⁴³Sc in the d3/2–f7/2 shell model with pairing and quadrupole forces

⁴³Sc is modelled as five protons and six neutrons outside an inert ³²S core, in the finite basis of the orbits 0d3/2 and 0f7/2 at ε = 0 and 2.9 MeV. They interact only through isovector pairing of time-reversed states, with G = 0.5 MeV (so that a J = 0 pair in one orbit gains (j + ½)G), and the force −0.07 MeV·(r₁r₂/b²)² P₂(cos θ₁₂) between distinct nucleons, for oscillator orbitals of length b. Bound the ground-state energy E, the lowest of 56,365 levels.

Bounds are rounded outwards (lower ones down, upper ones up). Gaps come from the printed numbers.

Diagonal elements of the interaction V, in MeV:
d3/2–d3/2, J = 0…3: −1.17, −0.03, 0.10, −0.03
d3/2–f7/2, J = 2…5: −0.16, 0.05, 0.14, −0.07 (T = 0) and −0.16, 0.05, 0.14, −0.07 (T = 1)
f7/2–f7/2, J = 0…7: −2.34, −0.27, −0.16, −0.02, 0.11, 0.18, 0.11, −0.16
Between J = 0 pairs in d3/2, f7/2, V ≈ [−1.17, −1.41; −1.41, −2.34].

Average over all determinants of protons (d3/2)⁴ (f7/2)¹, neutrons (d3/2)⁴ (f7/2)². Pair counts times means of the unrounded V, isospin 0 then 1, are 10·(−0.0343) + 18·(−0.1095) for d3/2–d3/2 and (9/8)·(−0.0375) + 1.875·(−0.0232) for f7/2–f7/2, with a mean of 0 for the other 24 pairs. With Σε = 8.7, this centroid gives E ≤ 6.31.

H is the sum over 55 pairs of V + (ε₁ + ε₂)/10, whose lowest eigenvalues, with their (J, T), are at least −2.909 (0⁺, 1), −0.035 (1⁺, 0), −0.035 (3⁺, 0) and −0.021 (0⁺, 1). So E ≥ 55·(−2.909) ≥ −160.00. By Sasaki's bound one pair state holds at most (11 − 1)/2 = 5 pairs, so filling the multiplets gives E ≥ 15·(−2.909) + 15·(−0.035) + 25·(−0.035) ≥ −45.04.

Minimizing ⟨H⟩ over two-body density matrices that obey necessary conditions gives a lower bound. Coupled to good angular momentum, the matrix has 24 entries, with ⟨T²⟩ ≥ 3/4. D, Q and G require ⟨O†O⟩ ≥ 0 for O = aa, a†a† and a†a, and T1 and T2 require ⟨O†O + OO†⟩ ≥ 0 for a†a†a† and a†a†a, in blocks labelled by the rank, parity and isospin of O. Where a row's optimum clearly violates a block not yet imposed, one is named.
conditions | blocks, largest size | E ≥ | gap | violated eigenvalue | time
D | 16, 2 | −159.99 | 4276% | G(1⁺, 0): −4.9 | 8 ms
DQ | 32, 2 | −159.78 | 4271% | G(1⁺, 0): −4.5 | 10 ms
DG | 40, 2 | 0.00 | 66% | Q(0⁺, 1): −0.039 | 20 ms
DQG | 56, 2 | 0.08 | 64% | T2(9/2⁻, 1/2): −0.079 | 30 ms
+T1 | 89, 7 | 0.32 | 58% | T2(9/2⁻, 1/2): −0.063 | 60 ms
+T2 | 128, 20 | 0.79 | 45% | – | 0.1 s
From above, Hartree–Fock (70 ms) gives 5.17 and diagonalization in the better parity sector (28,188 states, 0.8 s) gives 2.51. So 0.79 ≤ E ≤ 2.51 MeV, with the lower bound from the +T2 row, whose own certificate isn't printed. Gaps to that upper bound are shares of 3.80 MeV, the trial state's gain below the centroid.

In the trial state, the DQG certificate's squares make up its gap of 2.43 MeV (G 90%, D 6%, Q 4%). Of its 24 G blocks, these matter most. Listed, from unrounded values, are the lowest eigenvalue at the DQ optimum, the MeV lost if the block is dropped, its squares' value in the trial state, and the main transitions in its leading square.
block | eigenvalue | loss | value | transitions
(3⁺, 0) | −4.50 | 1.8 | 0.35 | 68% d3/2→d3/2, 32% f7/2→f7/2
(4⁻, 0) | −4.21 | 1.4 | 0.17 | 89% f7/2→d3/2, 11% d3/2→f7/2
(3⁻, 0) | −4.21 | 1.3 | 0.11 | 90% f7/2→d3/2, 10% d3/2→f7/2
(5⁺, 0) | −3.94 | 1.1 | 0.35 | 100% f7/2→f7/2
(1⁺, 0) | −4.50 | 1.0 | 0.22 | 68% f7/2→f7/2, 32% d3/2→d3/2
(2⁻, 0) | −4.21 | 0.71 | 0.05 | 96% f7/2→d3/2
(5⁻, 0) | −4.21 | 0.70 | 0.09 | 94% f7/2→d3/2, 6% d3/2→f7/2
(7⁺, 0) | −3.94 | 0.59 | 0.45 | 100% f7/2→f7/2

The orbits' occupations (uncertified), and the number of pairs in the fullest J = 0 isotriplet, with I the total spin:
optimum | d3/2 | f7/2 | pairs | ⟨I²⟩
DQ | 4.00 | 7.00 | 55.00 | −1127.3
DQG | 7.15 | 3.85 | 3.62 | 0.0
+T1 | 7.16 | 3.84 | 3.50 | 0.0
+T2 | 7.41 | 3.59 | 3.43 | 0.2
Hartree–Fock | 8.00 | 3.00 | 3.00 | 22.8
diagonalization | 7.56 | 3.44 | 3.19 | 15.8
The +T2 optimum is still no state, as an odd number of nucleons has ⟨I²⟩ ≥ 3/4.

Neighbouring nuclei, with the same H, have these two lower bounds and upper bound:
nucleus | DQG | +T2, proton number fixed exactly | E ≤
⁴¹Sc | −2.84 | −2.26 | −0.70
⁴²Sc | −1.77 | −1.14 | −0.27
⁴³Sc | 0.08 | 0.83 | 2.51
⁴⁴Sc | 2.35 | 3.22 | 4.86
⁴⁵Sc | 5.00 | 5.99 | 7.67
For ⁴³Sc itself, fixing the proton number sharpens the result to E ≥ 0.83 MeV. Removing a neutron from ⁴³Sc changes E by −3.65 to −1.10 MeV. E(⁴²Sc) + E(⁴⁴Sc) − 2E(⁴³Sc) is between −2.94 and 2.93, which leaves its sign open.